Handy–Bessis bounds for the potential 1/r + 0.5r² + 0.25r³ + r⁴ (three dimensions, ℓ = 0)

A particle in three dimensions has H = ½p² + V(r), with V = 1/r + 0.5r² + 0.25r³ + r⁴ and ħ = m = 1. Its angular momentum is ℓ = 0. Bound the lowest level of this sector, E₀.

Bounds, including derived ones, are rounded outwards (lower ones down, upper ones up). Widths come from the printed numbers.

The reduced radial function u obeys −0.5u″ + Uu = Eu, with U = V, and vanishes at the origin like r. The lowest state has no node, so μₜ = ∫rᵗ Gu dr, with G = r, are the moments of a positive measure. For a test function Gh, (H − E)Gh = GR with
  R = −0.5h″ − r⁻¹h′ + (r⁴ + 0.25r³ + 0.5r² + r⁻¹ − E)h.
At E = E₀, ∫GRu dr = 0. Taking h = rᵗ gives
  μₜ₊₄ + 0.25μₜ₊₃ + 0.5μₜ₊₂ − Eμₜ + μₜ₋₁ − 0.5t(t + 1)μₜ₋₂ = 0
With μ₀ = 1, in terms of E, μ₁, μ₋₁, μ₂ and μ₃,
  μ₄ = E − μ₋₁ − 0.5μ₂ − 0.25μ₃
  μ₅ = (−16 − 4E + 16Eμ₁ + 20μ₋₁ + 2μ₂ − 7μ₃)/16
  μ₆ = (208 − 28E − 64μ₁ − 16Eμ₁ + 12μ₋₁ + 14μ₂ + 64Eμ₂ + 15μ₃)/64
  μ₇ = (−80 + 60E + 1600μ₁ − 112Eμ₁ − 172μ₋₁ − 286μ₂ − 64Eμ₂ + 41μ₃ + 256Eμ₃)/256

Their Hankel matrix must be positive, also when weighted by r⁻¹. For instance,
  μ₂μ₄ − μ₃² = Eμ₂ − 0.5μ₂² − 0.25μ₂μ₃ − μ₂μ₋₁ − μ₃² ≥ 0
  μ₃μ₅ − μ₄² = −E² + Eμ₂ − μ₃ + 0.25Eμ₃ + 2Eμ₋₁ + Eμ₁μ₃ − 0.25μ₂² − 0.125μ₂μ₃ − μ₂μ₋₁ − 0.5μ₃² + 0.75μ₃μ₋₁ − μ₋₁² ≥ 0
Where that fails, some h has R > 0, which the integral above forbids at E₀. At E = 3,
  h = r² − 5r + 6.6
  h′ = 2r − 5
  h″ = 2
  R = r⁶ − 4.75r⁵ + 5.85r⁴ − 0.85r³ + 0.3r² + 16r − 27.8 + 11.6r⁻¹
R is positive for r > 0, with minimum 0.35 at r ≈ 0.782. As h > 0 too, the local energy E + R/h exceeds E, and E₀ > 3 (Barta).
At E = 5,
  h = r⁴ − 5.8r³ + 11r² − 6.2r − 1.14
  h′ = 4r³ − 17.4r² + 22r − 6.2
  h″ = 12r² − 34.8r + 22
  R = r⁸ − 5.55r⁷ + 10.05r⁶ − 6.35r⁵ − 2.19r⁴ + 26.615r³ − 71.37r² + 76.8r − 33.5 + 5.06r⁻¹
R is positive for r > 0, with minimum 0.066 at r ≈ 0.401. Here h changes sign at r ≈ 1.77. Kept only where h < 0, so that hR < 0, the test function is a trial state of energy below E, so E₀ < 5.
The table has the best bounds found as more moments are used, each with an exactly checked h. Diagonalization guides the search for E. The interval's width is relative to the first excitation energy in this sector, E₁ − E₀ ≈ 5.45.

moments up to | matrix size | E₀ | width | seconds
r⁴ | 3 | ≥ 1.9 | — | 0.02
r⁶ | 4 | ≥ 3.4 | — | 0.02
r⁸ | 5 | [3.9, 4.88] | 0.18 | 0.02
r¹⁰ | 6 | [4.41, 4.76] | 0.064 | 0.03
r¹² | 7 | [4.42, 4.485] | 0.012 | 0.03
r¹⁴ | 8 | [4.4720, 4.485] | 0.0024 | 0.04
r¹⁶ | 9 | [4.4720, 4.47437] | 4.3×10⁻⁴ | 0.07
r²⁰ | 11 | [4.47390, 4.473979] | 1.4×10⁻⁵ | 0.1
r²⁴ | 13 | [4.4739591, 4.4739616] | 4.6×10⁻⁷ | 0.1
r²⁸ | 15 | [4.47396072, 4.47396079] | 1.3×10⁻⁸ | 0.2

With moments up to r¹⁰: without the matrix weighted by r⁻¹, only E₀ ≥ 0.7 is found. Any positive factor may multiply both the measure and the test function, which changes the recursion. With moments up to r¹⁰, and factors scaled to the diagonalized state's size:

factor | E₀ | width
exp(−0.8r) | [4.32, 4.60] | 0.051
exp(−2r) | [4.35, 4.57] | 0.040
exp(−5r) | [4.19, 4.55] | 0.066
exp(−0.4r²) | [4.40, 4.505] | 0.019
exp(−r²) | [4.466, 4.495] | 0.0053
exp(−3r²) | [−9.1, 4.88] | 2.6

With the factor exp(−r²),
  R = −0.5h″ + (2r − r⁻¹)h′ + (r⁴ + 0.25r³ − 1.5r² + 3 + r⁻¹ − E)h
  μₜ₊₄ + 0.25μₜ₊₃ − 1.5μₜ₊₂ + [(2t + 3) − E]μₜ + μₜ₋₁ − 0.5t(t + 1)μₜ₋₂ = 0
At E = 4.33,
  h = r⁴ − 4.6r³ + 4r² + 2r + 4.3
  h′ = 4r³ − 13.8r² + 8r + 2
  h″ = 12r² − 27.6r + 8
  R = r⁸ − 4.35r⁷ + 1.35r⁶ + 9.9r⁵ + 5.47r⁴ − 22.407r³ − 10.37r² + 32.94r − 15.719 + 2.3r⁻¹
R is positive for r > 0, with minimum 0.11 at r ≈ 1.01. Also h > 0, so E₀ > 4.33.
At E = 4.6,
  h = r⁴ + 10r³ − 30r − 26
  h′ = 4r³ + 30r² − 30
  h″ = 12r² + 60r
  R = r⁸ + 10.25r⁷ + r⁶ − 45r⁵ − 27.1r⁴ + 83.5r³ + 39r² − 72r + 11.6 + 4r⁻¹
R is positive for r > 0, with minimum 0.39 at r ≈ 0.566. Here h changes sign at r ≈ 1.91, so E₀ < 4.6.

moments up to | E₀ with this factor | width | seconds
r⁴ | ≥ 3.7 | — | 0.02
r⁶ | [4.00, 4.86] | 0.16 | 0.02
r⁸ | [4.37, 4.56] | 0.035 | 0.02
r¹⁰ | [4.466, 4.495] | 0.0053 | 0.03
r¹² | [4.4706, 4.4745] | 7.2×10⁻⁴ | 0.04
r¹⁴ | [4.47390, 4.47442] | 9.5×10⁻⁵ | 0.05
r¹⁶ | [4.47390, 4.473973] | 1.3×10⁻⁵ | 0.06
r²⁰ | [4.47396033, 4.4739613] | 1.8×10⁻⁷ | 0.09

Together, these bounds put E₀ in [4.47396072, 4.47396079].

Let E* be the lowest level for ℓ = 1. With test functions r² exp(−r²) h,
  R = −0.5h″ + (2r − 2r⁻¹)h′ + (r⁴ + 0.25r³ − 1.5r² + 5 + r⁻¹ − E)h
  μₜ₊₄ + 0.25μₜ₊₃ − 1.5μₜ₊₂ + [(2t + 5) − E]μₜ + μₜ₋₁ − 0.5t(t + 3)μₜ₋₂ = 0
  μ₄ = −5 + E − μ₋₁ + 1.5μ₂ − 0.25μ₃
  μ₅ = (4 − 4E − 112μ₁ + 16Eμ₁ + 36μ₋₁ − 6μ₂ + 25μ₃)/16
  μ₆ = (−164 + 100E + 48μ₁ − 16Eμ₁ − 132μ₋₁ − 426μ₂ + 64Eμ₂ − 49μ₃)/64
At E = 6.38,
  h = r⁴ − 4.2r³ + 4.4r² − 1.3r + 3.5
  h′ = 4r³ − 12.6r² + 8.8r − 1.3
  h″ = 12r² − 25.2r + 8.8
  R = r⁸ − 3.95r⁷ + 1.85r⁶ + 6.1r⁵ + 3.195r⁴ − 15.579r³ − 11.922r² + 41.394r − 28.13 + 6.1r⁻¹
R is positive for r > 0, with minimum 0.0053 at r ≈ 1.15. Also h > 0, so E* > 6.38.
At E = 6.7,
  h = r² − 1.5r − 0.9
  h′ = 2r − 1.5
  h″ = 2
  R = r⁶ − 1.25r⁵ − 2.775r⁴ + 2.025r³ + 3.65r² + 0.55r − 4.97 + 2.1r⁻¹
R is positive for r > 0, with minimum 0.14 at r ≈ 1.46. Here h changes sign at r ≈ 1.96, so E* < 6.7.
Moments up to r²⁰ put E* in [6.4311982, 6.43119933], and E* − E₀ in [1.95723741, 1.95723861].